A strict-correlation bound on the ground state of five electrons hopping on 5 sites of a square lattice

A finite lattice model has five spin-½ electrons, at most two per site. The sites are A (1,0), B (1,1), C (1,2), D (0,3), E (1,3):

    A
    B
    C
  D E

The screened pair energy 200 exp(−r/3)/r is rounded to w = 143, 88, 51, 42, 25, 22 at squared distances r² = 1, 2, 4, 5, 9, 10. A pair on one site has w = 210. A uniform field, adding 29 per unit of the first coordinate, gives the rounded site energies v = A 29, B 29, C 29, D 0, E 29. With n_i counting the particles on site i, the Hamiltonian is Ĥ = T + Σ v_i n_i + W, where W is the total repulsion and T hops with amplitude −t = −15 along the bonds AB, BC, CE, DE. E₀ is its lowest eigenvalue.

Bounds are rounded outwards (lower ones down, upper ones up). Gaps come from the printed numbers.

The pair energies are
    A   B   C   D   E
A 210 143  51  22  25
B     210 143  42  51
C         210  88 143
D             210 143
E                 210

Upper bounds. Without hopping, the best configuration (list of occupied sites) is AACDD, with repulsion 210 + 51 + 22 + 22 + 51 + 22 + 22 + 88 + 88 + 210 = 786 and site energy 87, so E₀ ≤ 873. A trial vector from diagonalizing 100 states of least |S_z| gives E₀ ≤ 847.13, with ⟨n⟩ = A 1.91, B 0.13, C 0.92, D 1.70, E 0.34. Gaps are relative to the 25.87 that hopping gains.

Lower bounds. For any potential u, Ĥ = (T + Σ (v_i + u_i) n_i) + (W − Σ u_i n_i). The first part describes free fermions, and is at least the sum of its lowest filled levels, which are rounded down here. The second is classical, and is at least its minimum over the 51 configurations.
1. Take u = 0. The filled levels sum to −2·7.74 + 2·6.65 + 22.71 = 20.53. The classical minimum is 780, at AACDE. So E₀ ≥ 800.53 (gap 180%).
2. Take u = −v, which leaves bare hopping. The filled levels sum to −2·25.99 − 2·15.00 + 0.00 = −81.98. The classical minimum is 786 + 87 = 873, at AACDD. So E₀ ≥ 791.02 (gap 217%).
3. Take the mean field of the trial occupations, Σ_{j≠i} w_ij ⟨n_j⟩ + 105⟨n_i⟩, rounded and shifted: u = (0, 195, 99, 44, 153). The filled levels sum to 2·27.83 + 2·42.35 + 122.24 = 262.60. The classical minimum is 994 − 740 = 254, at BBDEE. So E₀ ≥ 516.60 (gap 1278%).
4. Maximize over u, which is Kohn–Sham theory with the strictly correlated functional, and round: u = (0, 54, 18, 27, 21). The filled levels sum to 2·17.41 + 2·24.48 + 37.35 = 121.13. The classical minimum is 786 − 72 = 714, at AACDD (tied with AACDE and ABDDE). So E₀ ≥ 835.13 (gap 46%).

Before u is rounded, mixtures of the free ground states and of the classical minima share one density, A 1.80, B 0.20, C 0.80, D 1.58, E 0.62 (uncertified). The determinant of the filled levels is itself a trial state, with energy at most 866.6. The gap of 12.00 has two sources: the trial vector lies 6.80 above step 4's sum of levels and 5.20 above its classical minimum. Eight of the vector's likeliest configurations are
configuration | repulsion W | Σu | W − Σu above its minimum | probability
AACDD | 786 | 72 | 0 | 0.591
AACDE | 780 | 66 | 0 | 0.240
ABCDD | 851 | 126 | 11 | 0.058
AADDE | 844 | 75 | 55 | 0.032
ABCDE | 851 | 120 | 17 | 0.021
AABDD | 878 | 108 | 56 | 0.015
AABDE | 826 | 102 | 10 | 0.013
ABDDE | 843 | 129 | 0 | 0.010

Changing the hopping, with u optimized anew and each gap relative to that hopping's gain:
t | E₀ ≥, with u = 0 | E₀ ≥, best u | E₀ ≤ | gap
3 | 855.0 | 871.01 | 871.72 | 55%
8 | 833.4 | 859.88 | 864.55 | 55%
15 | 800.5 | 835.13 | 847.13 | 46%
30 | 724.2 | 770.25 | 793.48 | 29%
80 | 455.7 | 516.44 | 561.33 | 14%
300 | −744.1 | −675.84 | −599.68 | 5.2%